Moment bounds for a square of two-orbital ions with 10 electrons

The cluster has eight orbitals and 10 electrons, with model parameters in eV:
- ions A, B, C and D: orbitals a and b at ε = 0, with a raised by 0.3; U = 2, J = 0.3
Each atom has Σ εᵢnᵢ + U Σ nᵢ↑nᵢ↓, plus Kanamori's (U − 5J/2)nᵢnⱼ − 2J Sᵢ·Sⱼ + J(c†ᵢ↑c†ᵢ↓cⱼ↓cⱼ↑ + h.c.) for each pair of its orbitals. The hopping −t Σσ (c†ᵢσ cⱼσ + h.c.) has t = 0.4 for A(a)–B(a), B(a)–C(a), C(a)–D(a) and A(a)–D(a).

E(S) is this finite model's lowest energy with total spin S, measured from 12.4 eV, the rounded minimum without hopping. Do high-degree operators on single atoms or bilinears between atoms give the better lower bound?

Bounds are rounded outwards (lower ones down, upper ones up, after a tiny safety margin that can shift even round values). Gaps and percentages come from the printed numbers.

Writing n(s) for n electrons with spin s, the interacting atoms have these lowest energies at and near their fillings:
- A, B, C and D: 1(1/2) at 0; 2(0) at 1.876; 2(1) at 1.4; 3(1/2) at 4.8; 4(0) at 9.6

Without hopping, a lowest state has 2(1) on A, 2(1) on B, 3(1/2) on C and 3(1/2) on D, at 1.4 + 1.4 + 4.8 + 4.8. With it, numerical eigenvectors give E(0) ≤ −0.7714, E(1) ≤ −0.7795, E(2) ≤ −0.6795 and E(3) ≤ −0.3636. For certified lower bounds we minimize ⟨H⟩ over symmetric moments that make ⟨X†Y⟩ positive semidefinite for X and Y in one list for the whole cluster, in a state annihilated by Σnᵢ − 10, by the total Sᶻ − S and S⁺, and by operators that lead to an impossible sector. The list always has 1, c, c† and the bilinears within each atom.

One route adds the bilinears between atoms, which gives the D, Q and G conditions. The other makes each interacting atom's density matrix positive, and adds the spin-½ parts of its cubic operators c†cc and quintic ones c†c†ccc, with adjoints, in which just one orbital, a hopping one, appears an odd number of times. For example, with A's orbitals numbered in order, the commutator of c₁↑ with that atom's energy is 0.3c₁↑ + 2n₁↓c₁↑ + 1.1n₂↑c₁↑ + 1.4n₂↓c₁↑ − 0.3S⁻₂c₁↓ + 0.3c†₁↓c₂↓c₂↑. Spin dressing adds Sᶻc↑ + S⁻c↓, with an ion's spin and another atom's hopping electron.

constraints | moments for each S | seconds | E(0) ≥ | E(1) ≥ | E(2) ≥ | gap/|E(1)|
atomic density matrices | 30, 53, 53 | 0.3 | −1.601 | −1.601 | −1.601 | 105%
those + cubic | 58, 109, 109 | 0.9 | −1.076 | −1.061 | −0.942 | 36%
those + cubic + quintic | 118, 229, 229 | 1.1 | −0.982 | −0.965 | −0.862 | 24%
DQG | 50, 101, 101 | 0.7 | −1.116 | −1.071 | −0.918 | 37%
DQG + atomic density matrices | 53, 106, 106 | 1.3 | −1.024 | −0.984 | −0.849 | 26%
both routes | 133, 266, 266 | 2.0 | −0.924 | −0.904 | −0.783 | 16%
both + spin dressing | 181, 370, 370 | 3.1 | −0.8373 | −0.8301 | −0.7550 | 6.5%

For the triplet, which hopping takes down to −0.780 eV, DQG leaves 1.6 times the gap that the atomic route does. The trial states put the singlet 8.1 meV above the triplet, but the best bracket on E(0) is 65.9 meV wide, so the table doesn't prove that order. These are some uncertified optimal moments for S = 1, each rounded on its own, where a hop is Σσ (c†c + h.c.).

mean of | first row | with cubic | DQG | last row | trial state, symmetrized
electrons in A(a) | 1.000 | 1.050 | 1.127 | 1.053 | 1.003
electrons in A(b) | 1.500 | 1.450 | 1.373 | 1.447 | 1.497
spin squared on A | 1.375 | 1.185 | 1.239 | 1.223 | 1.201
hop A(a)–B(a) | 1.000 | 0.888 | 0.721 | 0.781 | 0.743
spin product of A and B | −0.292 | −0.228 | −0.470 | −0.537 | −0.597

Scaling every hopping changes the comparison as follows.

S | factor | E(S) ≤ | with cubic | gap | DQG | gap
0 | 0.25 | −0.0632 | −0.1257 | 99% | −0.420 | 565%
0 | 0.5 | −0.2355 | −0.398 | 69% | −0.596 | 153%
0 | 2 | −2.1235 | −2.564 | 21% | −2.430 | 14%
0 | 4 | −5.1326 | −5.683 | 11% | −5.406 | 5.3%
1 | 0.25 | −0.0704 | −0.1226 | 74% | −0.409 | 481%
1 | 0.5 | −0.2511 | −0.391 | 56% | −0.570 | 127%
1 | 2 | −2.1001 | −2.545 | 21% | −2.381 | 13%
1 | 4 | −5.1219 | −5.663 | 11% | −5.373 | 4.9%
2 | 0.25 | −0.0447 | −0.0985 | 120% | −0.384 | 759%
2 | 0.5 | −0.1781 | −0.335 | 88% | −0.491 | 176%
2 | 2 | −2.0359 | −2.309 | 13% | −2.175 | 6.8%
2 | 4 | −5.1081 | −5.312 | 4.0% | −5.1305 | 0.44%